Where the heavier nuclei go in He₂H₃⁶⁺ as a piece of the triangular lattice

Sites 1–5 are fixed in the xy plane at (0,1), (1,0), (2,1), (3,0) and (4,1), with x in units of 0.9 and y in units of 0.9√3. Arrangement I has He on 1 and 2; II has He on 1 and 3; III has He on 1 and 4; IV has He on 1 and 5; V has He on 2 and 3; VI has He on 2 and 4. The other sites hold protons. An electron in ℝ³ has H = −½Δ − Σ Zᵢ/rᵢ in atomic units, Zᵢ being the 5 charges and rᵢ its distances to them. How do I, II, III, IV, V and VI rank by the ground energy E, and by E + U with the nuclear repulsion U?

Bounds are rounded outwards (lower ones down, upper ones up). Differences and the percentage come from the printed bounds.

First, each one's point group, its repulsion, and the upper bound from an atomic orbital exp(−Zᵢrᵢ) on the best site:
I (Cs): U = 13/1.8 + 4/√9.72 + 2/3.6 is in [9.06077, 9.06078]. Site 2 feels the potential 4/1.8 + 1/3.12 ≈ 2.54, and gives E ≤ −4.53.
II (Cs): U = 14/1.8 + 3/√9.72 + 2/3.6 is in [9.29558, 9.29559]. Site 3 feels the potential 5/1.8 ≈ 2.78, and gives E ≤ −4.76.
III (Cs): U = 12/1.8 + 5/√9.72 + 2/3.6 is in [8.82597, 8.82598]. Site 4 feels the potential 3/1.8 + 2/3.12 ≈ 2.31, and gives E ≤ −4.30.
IV (C₂v): U = 11/1.8 + 4/√9.72 + 4/3.6 is in [8.50522, 8.50523]. Site 1 feels the potential 2/1.8 + 1/3.12 + 2/3.6 ≈ 1.99, and gives E ≤ −3.98.
V (Cs): U = 15/1.8 + 3/√9.72 + 1/3.6 is in [9.57336, 9.57337]. Site 3 is as in II.
VI (C₂v): U = 14/1.8 + 4/√9.72 + 1/3.6 is in [9.33855, 9.33856]. Site 2 is as in I.

By Lieb's monotonicity theorem, E can't fall if none of the 10 distances shrinks. No matching of equal nuclei does that for any two of I, II, III, IV, V and VI.

Write E = −k²/2. Relative to −½Δ + k²/2, each k/rᵢ has the eigenvalue 1/n on the nth shell of Sturmians (hydrogen orbitals with exponent k) about its site. Raising these to 1/(N+1) past shell N can only strengthen the attraction, and dropping them only weaken it, so finite matrices enclose E (Birman–Schwinger). The table has these enclosures, and how many of the 15 pairs they order.
N | I | II | III | IV | V | VI | by E | by E+U | time
2 | [−6.79, −3.09] | [−6.79, −3.12] | [−6.74, −2.83] | [−6.73, −2.68] | [−6.80, −3.23] | [−6.79, −3.14] | 0 | 0 | 0.2 s
4 | [−5.09, −4.26] | [−5.16, −4.43] | [−4.87, −3.98] | [−4.76, −3.74] | [−5.23, −4.58] | [−5.15, −4.40] | 0 | 0 | 0.2 s
6 | [−4.85, −4.58] | [−4.97, −4.77] | [−4.57, −4.29] | [−4.36, −4.04] | [−5.06, −4.87] | [−4.94, −4.71] | 9 | 2 | 0.4 s
8 | [−4.80, −4.67] | [−4.922, −4.833] | [−4.51, −4.37] | [−4.27, −4.12] | [−5.013, −4.930] | [−4.89, −4.78] | 13 | 7 | 1.1 s
11 | [−4.766, −4.718] | [−4.902, −4.863] | [−4.472, −4.419] | [−4.230, −4.169] | [−4.994, −4.959] | [−4.862, −4.819] | 15 | 13 | 7.4 s

N = 11 leaves open I/IV, II/III in E + U. The ground state is invariant under its point group, and the same shells give a floor ρ under the second invariant level. So an invariant Gaussian trial function with variance σ² has Temple's E ≥ ⟨H⟩ − σ²/(ρ − ⟨H⟩).
I: 410 functions (21 s) give E ≤ ⟨H⟩ ≤ −4.747333 and σ² ≤ 0.000232; with ρ = −4.13, E(I) ≥ −4.747333 − 0.000232/0.617333 ≥ −4.74771.
II: 410 functions (21 s) give E ≤ ⟨H⟩ ≤ −4.886211 and σ² ≤ 0.000252; with ρ = −4.2, E(II) ≥ −4.886211 − 0.000252/0.686211 ≥ −4.88658.
III: 410 functions (21 s) give E ≤ ⟨H⟩ ≤ −4.450824 and σ² ≤ 0.000150; with ρ = −4.15, E(III) ≥ −4.450824 − 0.000150/0.300824 ≥ −4.45133.
IV: 224 functions (9.5 s) give E ≤ ⟨H⟩ ≤ −4.204895 and σ² ≤ 0.000164; with ρ = −3.42, E(IV) ≥ −4.204895 − 0.000164/0.784895 ≥ −4.20511.

With the best bounds above, the differences in E are II − V in [0.072, 0.108], VI − II in [0.024, 0.068], I − VI in [0.071, 0.115], III − I in [0.29600, 0.29689] and IV − III in [0.24571, 0.24644]. So V < II < VI < I < III < IV. The widest enclosure is 5.7% of the least difference between V and IV, 0.75389. Despite a smaller U, II binds the electron better than VI. The differences in E + U are I − IV in [0.01272, 0.01334], III − I in [0.06119, 0.06210], II − III in [0.03384, 0.03474], VI − II in [0.067, 0.111] and V − VI in [0.059, 0.138]. So IV < I < III < II < VI < V. I beats III although its nuclei repel more.